A donor with three different masses

The masses along x, y and z are 1, 1.25 and 5/3. In effective atomic units H = ½p_x² + 0.4p_y² + 0.3p_z² − 1/r. Enclose E, the second level with even parity under x → −x, odd parity under y → −y and even parity under z → −z, in the 3D continuum.

Bounds are rounded outwards (lower ones down, upper ones up). Gaps and percentages come from the printed numbers.

Lowering every inverse mass to 0.6 leaves a Coulomb level with n = 3, so E ≥ −1/(2·0.6·3²) ≥ −0.09260.

To prove E ≥ ε, show that H − ε has at most one negative eigenvalue. For a share t of the kinetic energy, write H − ε = [t(p² + λ²)/2 − 1/r] + W. The bracket is diagonal in the Sturmians, which are Coulomb functions with the common exponent λ and ⟨1/r⟩ = 1. Its entries are tλn − 1, with n = radial nodes + ℓ + 1, so only the first few are negative. W is a sum of squares ‖Xψ‖². Projecting each Xψ on a few Sturmians can only lower it, and leaves a finite matrix (Bazley–Fox).

Take t = 0.6, λ = 0.5 and ε = −0.07501, so that W = 0.2p_x² + 0.1p_y² + 0.00001. Drop the last term, which is positive. Let c₁ to c₈ be ψ's coefficients on (nℓ, abs(m)) = (2p, 1), (3p, 1), (4p, 1), (4f, 3), (4f, 1), (5p, 1), (5f, 3), (5f, 1). The bracket is nonnegative on all others, and on these it gives
  −0.4c₁² − 0.1c₂² + 0.2c₃² + 0.2c₄² + 0.2c₅² + 0.5c₆² + 0.5c₇² + 0.5c₈².
Projected on n ≤ 4, the term in p_x² adds
  0.03810(c₁ + (3/8)c₂ − (√10/10)c₃ − (3/2)c₄ + (√15/10)c₅ − (3√5/40)c₆ − (3√2/8)c₇ + (√30/40)c₈)²
  + 0.03750(c₂ − (√5/5)c₆ − √2 c₇ + (√30/15)c₈)².
The term in p_y² adds
  0.05873(c₁ + (33/74)c₂ − (8√10/185)c₃ + (18/37)c₄ + 0.3768c₅ − (6√5/185)c₆ + (9√2/74)c₇ + (9√30/370)c₈)²
  + 0.06689(c₂ + (7√10/55)c₃ − (1/33)c₄ − (√15/165)c₅ − (4√5/55)c₆ + (3√2/11)c₇ + (3√30/55)c₈)²
  + 0.05727(c₃ − (√10/42)c₄ − (√6/42)c₅ + (√2/2)c₆ − (2√5/21)c₇ − (2√3/21)c₈)²
  + 0.02857(c₄ + (√2/4)c₇)²
  + 0.02857(c₅ + (√2/4)c₈)²
  + 0.02500(c₆)²
  + 0.02500(c₇)²
  + 0.02500(c₈)².
The sum has the diagonal −0.303, 0.0214, 0.273, 0.329, 0.243, 0.564, 0.629, 0.543. Eliminating c₈ down to c₁ gives the pivots 0.543, 0.628, 0.563, 0.242, 0.325, 0.270, 0.013, −0.420. With only one negative pivot, E ≥ −0.07501.

Now every square is projected on n ≤ N + 1 and ℓ ≤ max ℓ + 1. The upper bound is Rayleigh–Ritz's on n ≤ N, with its own λ, and both are checked in interval arithmetic.
N | max ℓ | functions | λ | t | lower | upper | gap/binding | seconds, given λ
3 | 2 | 2 | 0.5 | 0.58 | −0.0727 | −0.0692 | 0.050 | 0.04
4 | 3 | 5 | 0.5 | 0.57 | −0.0716 | −0.06960 | 0.028 | 0.05
6 | 5 | 14 | 0.5 | 0.56 | −0.07055 | −0.070273 | 0.0039 | 0.05
8 | 7 | 30 | 0.6 | 0.39 | −0.070374 | −0.0703070 | 9.5e-4 | 0.06
11 | 10 | 70 | 0.8 | 0.21 | −0.0703172 | −0.07031014 | 1.0e-4 | 0.07
15 | 11 | 154 | 1 | 0.14 | −0.07031128 | −0.070310561 | 1.0e-5 | 0.1
21 | 13 | 336 | 1.2 | 0.097 | −0.070310650 | −0.070310579 | 1.0e-6 | 0.3
The binding energy obeys 0.070310579 ≤ −E ≤ 0.070310650, and relative gaps use its lower end. The earlier lower bounds fall short of the best upper one by 32% (heaviest mass) and 6.7% (the worked projection).

At N = 15 and ε = −0.07031128, W = 0.43p_x² + 0.33p_y² + 0.23p_z² + 0.00031128. Without the term in p_x², the bound is −0.108; without p_y², the bound is −0.20; without p_z², the bound is −0.098.

Keeping only the lowest angular momenta, at N = 15 and the same λ, with t searched afresh:
max ℓ | its weight in ψ at N = 21 (uncertified) | lower | upper
1 | 0.9917 | −0.084 | −0.0694
3 | 0.0081 | −0.070342 | −0.070291
5 | 1.1e-4 | −0.07031158 | −0.07031027
7 | 1.3e-6 | −0.07031129 | −0.070310557
9 | 1.4e-8 | −0.07031128 | −0.070310561

The best Ritz function's moments (uncertified) are ⟨1/r⟩ ≈ 0.141, ⟨x²⟩ ≈ 23.7, ⟨y²⟩ ≈ 66.8, ⟨z²⟩ ≈ 21.6, ⟨p_x²⟩ ≈ 0.0287, ⟨p_y²⟩ ≈ 0.105 and ⟨p_z²⟩ ≈ 0.0469.

Other levels, bounded the same way:
sector | level | lower | upper | level − E ≥ | ≤
even in x, even in y, even in z | 1 | −0.634746 | −0.634688 | −0.564436 | −0.564377
even in x, even in y, odd in z | 1 | −0.176213 | −0.176195 | −0.105903 | −0.105884
even in x, odd in y, odd in z | 1 | −0.075579 | −0.075577 | −0.005269 | −0.005266
even in x, odd in y, even in z | 1 | −0.157549 | −0.157539 | −0.087239 | −0.087228

Varying the mass along z:
mass along z | binding at least | at most
0.5 | 0.054864 | 0.054867
7/6 | 0.065486 | 0.065489
5/3 | 0.070310 | 0.070311
7/3 | 0.075295 | 0.075297